Pairing of 16 active spin-½ fermions in momentum shells of a periodic square: quasi-spin bounds

Above four frozen levels, the model keeps four levels at ε = 0, 3, 4, 5 (in model units), with room for Ω = 8, 4, 4, 8 time-reversed pairs. All 16 spin-½ fermions are paired (seniority 0). With p_j pairs in level j, and S₊ = Σ S_j₊ creating a pair in any state,
H = 6 p₂ + 8 p₃ + 10 p₄ − G S₊S₋, G = 0.1.
Bound the lowest energy E in this sector.

Bounds are rounded outwards (lower ones down, upper ones up), and the terms that go into them to the safe side. Gaps come from the printed numbers, unless stated otherwise.

The levels are quasi-spins 4, 2, 2, 4, with S_j₊S_j₋ = p_j(Ω_j − p_j + 1). The Fermi sea p = (8, 0, 0, 0) gives E ≤ 0 − 0.1·(8·1) = −0.8. The total quasi-spin is ≤ 12, so its Casimir gives S₊S₋ ≤ 8·17 = 136 and E ≥ 0 − 0.1·136 = −13.6. The state φ that attains 136 fills each level to 1/3, and has energy (1/3)·136 − 13.6 ≤ 31.7334.

Schur complement. The state φ draws 8 of 24 places without replacement, so its energy variance is (8·16/23)·[1200/24 − (136/24)²] ≤ 99.55556. Orthogonal to φ the quasi-spin is ≤ 11, so S₊S₋ ≤ 7·16 and H ≥ 0 − 0.1·112 = −11.2. With φ's energy rounded down, the lower root of (31.73333 − E)(−11.2 − E) = 99.55556 gives E ≥ −13.4056.

Barta. No off-diagonal element of H is positive, so E is at least the least local energy Hψ/ψ of any ψ > 0. With the amplitude Π x_j^p_j on each placement of the 8 pairs, Hψ/ψ = Σ 2ε_j p_j − G[8 + (Σ p_j/x_j)(Σ (Ω_j − p_j) x_j)]. For x = 1, 0.1375, 0.1088, 0.08836, the five lowest of the 125 fillings p and the highest are
(8, 0, 0, 0): 0 − 0.1·(8 + 8·1.69208) ≥ −2.1537
(0, 4, 0, 4): 64 − 0.1·(8 + 74.36027·8.78864) ≥ −2.1526
(0, 0, 0, 8): 80 − 0.1·(8 + 90.53871·8.9852) ≥ −2.1509
(0, 4, 4, 0): 56 − 0.1·(8 + 65.85562·8.70688) ≥ −2.1397
(0, 4, 1, 3): 62 − 0.1·(8 + 72.23411·8.7682) ≥ −2.1364
(4, 0, 0, 4): 40 − 0.1·(8 + 49.26936·5.33864) ≥ 12.8968
So E ≥ −2.1537.

Pair vibrations (RPA). Close the lowest level, with eight pairs and energy 0. Let b = S_j₋/√Ω_j above and S_j₊/√Ω_j below. Then b†b is at most the number of excitations and [b, b†] ≤ 1, so Bogoliubov's sum of squares for true bosons, if stable, still bounds H from below. The modes solve
8/z + 4/(6 − z) + 4/(8 − z) + 8/(10 − z) = 1/0.1.
At z = 1.03525 the left side is at most 7.727603 + 0.805681 + 0.574321 + 0.892385 < 1/0.1, so this chemical potential is stable, and the root below that is ≤ 1.03525. Its shift from the closed level gives the zero-point energy, so E ≥ 0 − (1.03525 − 0) ≥ −1.0353.

Cauchy–Schwarz. With weights w = 0.781593, 0.076448, 0.055307, 0.086652 of sum 1, S₊S₋ ≤ Σ S_j₊S_j₋/w_j, so H ≥ Σ f_j(p_j) with convex f_j:
f₁ = −(0.1/0.781593) p(9 − p), increments −1.0236, −0.7677, −0.5118, −0.2559, 0, 0.2559, 0.5118, 0.7677
f₂ = 6 p − (0.1/0.076448) p(5 − p), increments 0.7677, 3.3838, 6.0000, 8.6162
f₃ = 8 p − (0.1/0.055307) p(5 − p), increments 0.7676, 4.3838, 8.0000, 11.6162
f₄ = 10 p − (0.1/0.086652) p(9 − p), increments 0.7677, 3.0758, 5.3838, 7.6919, 10.0000, 12.3081, 14.6162, 16.9242
The 8 smallest increments end at 0.7676 (next: 0.7677) and give p = (7, 0, 1, 0), so E ≥ −1.79122 + 0 + 0.76764 + 0 ≥ −1.02358.

The projected BCS state (S₁₊ + 0.024 S₂₊ + 0.018 S₃₊ + 0.014 S₄₊)⁸|0⟩/8! has a squared norm of about 1.04, the t⁸ coefficient of (1 + t)⁸ (1 + 0.000576 t)⁴ (1 + 0.000324 t)⁴ (1 + 0.000196 t)⁸. It has ⟨p⟩ ≈ 7.96, 0.0180, 0.0101, 0.0123 and, from unrounded values, Σ 2ε_j⟨p_j⟩ ≤ 0.311385 and ⟨S₊S₋⟩ ≥ 13.299463, so E ≤ 0.311385 − 0.1·13.299463 ≤ −1.01856. Barta's least and greatest local energies Hψ/ψ for a converged ψ > 0 (125 components, 20 ms) give −1.02175 ≤ E ≤ −1.02174, with ⟨p⟩ ≈ 7.96, 0.0190, 0.0101, 0.0124. That upper bound is a gain of 0.22174 on the sea, of which this projected state misses 1.4%.

The column G = 0.1 gives the gap from each lower bound above to −1.02174, as a share of that gain. The other two use their own gains, and retuned, unrounded bounds.
method | G = 0.025 | G = 0.1 | G = 0.4 | time
Casimir | 30185% | 5673% | 208% | <1 ms
Schur | 44614% | 5585% | 166% | <1 ms
Barta | 661% | 510% | 27% | 30 ms
bosons | 0.76% | 6.1% | 88% | 40 ms
Cauchy–Schwarz | 0.021% | 0.83% | 44% | 30 ms